Nucleation of superconductivity in a film in a stepped magnetic field

The linearized Ginzburg–Landau operator H = −∂²/∂x² + (−i∂/∂y − A(x))² + V(x) acts in the continuum strip, with ∂ψ/∂x = 0 at x = 0 and ∂ψ/∂x = 0 at x = 1. The field B = A′ is 0 for 0 < x < 0.5 and 1 for 0.5 < x < 1, and A(0) = 0. V is 0.5 for 0.5 < x < 1, and otherwise 0. Enclose E, the bottom of the spectrum.

Bounds are rounded outwards (lower ones down, upper ones up), and the least values of G and the parabolas' minima are rounded down. Gaps come from the printed numbers.

Here A = 0 and x − 0.5 in turn. For ψ = e^(iky)f(x), the potential for f is (A − k)² + V, with lowest level E(k).

From above, take f = 16 − x² on 0 < x < 1.
x | ∫f² | ∫f′² | ∫Af² | ∫A²f²
0 to 0.5 | 60803/480 | 1/6 | 0 | 0
0.5 to 1 | 57053/480 | 7/6 | 56129/1920 | 129823/13440
The best k is ⟨A⟩ ≈ 0.1191, with energy 0.0054 + 0.0393 − 0.0142 + 0.2420 (the last from V), so E ≤ 0.273.

At k = 0.1, for any continuous F, expanding ∫(f′ + Ff)² ≥ 0 bounds E(k) by the least of G = F′ − F² + (A − 0.1)² + V.
x | F | G | least
0 to 0.25 | 0.24x | 0.25 − 0.0576x² | 0.246
0.25 to 0.5 | 0.24x | 0.25 − 0.0576x² | 0.235
0.5 to 0.75 | 0.24 − 0.24x | 0.5624 − 1.0848x + 0.9424x² | 0.250
0.75 to 1 | 0.27 − 0.28x | 0.5071 − 1.0488x + 0.9216x² | 0.238
The boundary terms have the right sign, as F(0) = 0 ≥ 0 and F(1) = −0.01 ≤ 0, so E(0.1) ≥ 0.235, against an uncertified estimate of 0.270.

A ranges from 0 to 0.5, and beyond those k the potential only rises. In between, E(k) − k² is a minimum of functions linear in k, so it's concave and lies above its chords. Fine step potentials bound E(k) at each node:
k | E(k) ≥ | parabola below E back to the last node (rounded) | its minimum
0 | 0.283 | – | –
0.5 | 0.414 | k² − 0.2380k + 0.2830 | 0.268 at 0.12
The weakest stretch, 0 to 0.5, gives E ≥ 0.268.

Finite elements at k = 0.118 give E ≤ 0.270048. Adding nodes where the bound is weakest, with each E(k) bounded to five places:
nodes | weakest k | lower | gap/max abs(B) | seconds
2 | 0.12 | 0.26963 | 4.2e-4 | 0.02
4 | 0.12 | 0.270018 | 3.0e-5 | 0.04
With 4 nodes, the parabolas stay above the unrounded upper bound outside [0.1, 0.2], so any minimizing k lies there.

At k = 0.118, ⟨x⟩ ≈ 0.49, ⟨(A − k)²⟩ ≈ 0.0252 and E″ ≈ 2.0, and the regions hold 0.5224 and 0.4776 of the state (uncertified).